Casimir inequalities for the spin-(½, 2) Heisenberg comb

Each cell n ∈ ℤ has spins aₙ and bₙ of lengths ½ and 2 (ħ = 1), and

H = Σₙ [−4 aₙ·aₙ₊₁ + aₙ·bₙ].

Bound the ground-state energy per cell, e, in exact rationals by adding angular momenta.

Bounds and percentage ranges are rounded outwards (lower ends down, upper ends up), but a fraction's decimal after ≈ is rounded to the nearest. The gap and percentages come from the printed bounds.

Averaged over n, let x = ⟨aₙ·aₙ₊₁⟩ and y = ⟨aₙ·bₙ⟩, so that e = −4x + y. A block here is two groups of spins, with one coupling inside each and one between them. The pairs in a group of total length A add up to [A(A + 1) − Σs(s + 1)]/2, and groups of lengths A ≥ B have a scalar product in [−B(A + 1), AB]. A block's lowest level is a linear inequality on the means, and a linear program combines these.

Single bonds give x ≤ 1/4 and y ≥ −3/2, so e ≥ −1 − 3/2 = −5/2 = −2.5. Such blocks of three, four, five or six gain nothing in x and y alone.

All two-group blocks of up to six among seven consecutive spins (ordered a₁, b₁, a₂, …), with 10 unknowns, stay at −5/2.

From above, take products of blocks in which two groups at full length are coupled to their least total spin. The projection theorem gives the moments, and a bond between blocks has their product. Periods of 1, 2, 3 and 4 cells were searched.
- Single spins, repeated every cell: point a₁ up and b₁ down. Then x = 1/4 and y = −1, so e ≤ −2.
- Pairs: nothing lower was found.
- Up to five spins, repeated every two cells: couple b₁ + b₂ (spin 4) with a₁ + a₂ (spin 1) to total spin 3, pointing up, so that, for example, ⟨a₁·b₁⟩ = −5/4, ⟨bᶻ₁⟩ = 15/8 and ⟨aᶻ₁⟩ = −3/8. Then x = (1/4 + 9/64)/2 = 25/128 and y = −5/4, so e ≤ −65/32 ≈ −2.0313.

Numerically, locally translation-invariant density matrices on 7 spins certify e ≥ −2.2500 (2 s for the best cluster tried), and a matrix-product state of bond dimension 32 certifies e ≤ −2.2406 (0.6 s). The gap between the rational bounds −5/2 and −65/32 is 0.469, about 21% of |e| ≈ 2.2406. By the numerical bounds, the rational lower bound's own error is 53 to 56% of that gap.

The matrix-product state has x = 0.2243 and y = −1.3434 (uncertified). Its excess over −5/2 is the sum of each inequality's slack times its multiplier:

inequality | slack | multiplier | product
x ≤ 1/4 | 0.0257 | 4 | 0.1028
y ≥ −3/2 | 0.1566 | 1 | 0.1566

These products, from the rounded means, add up to 0.2594.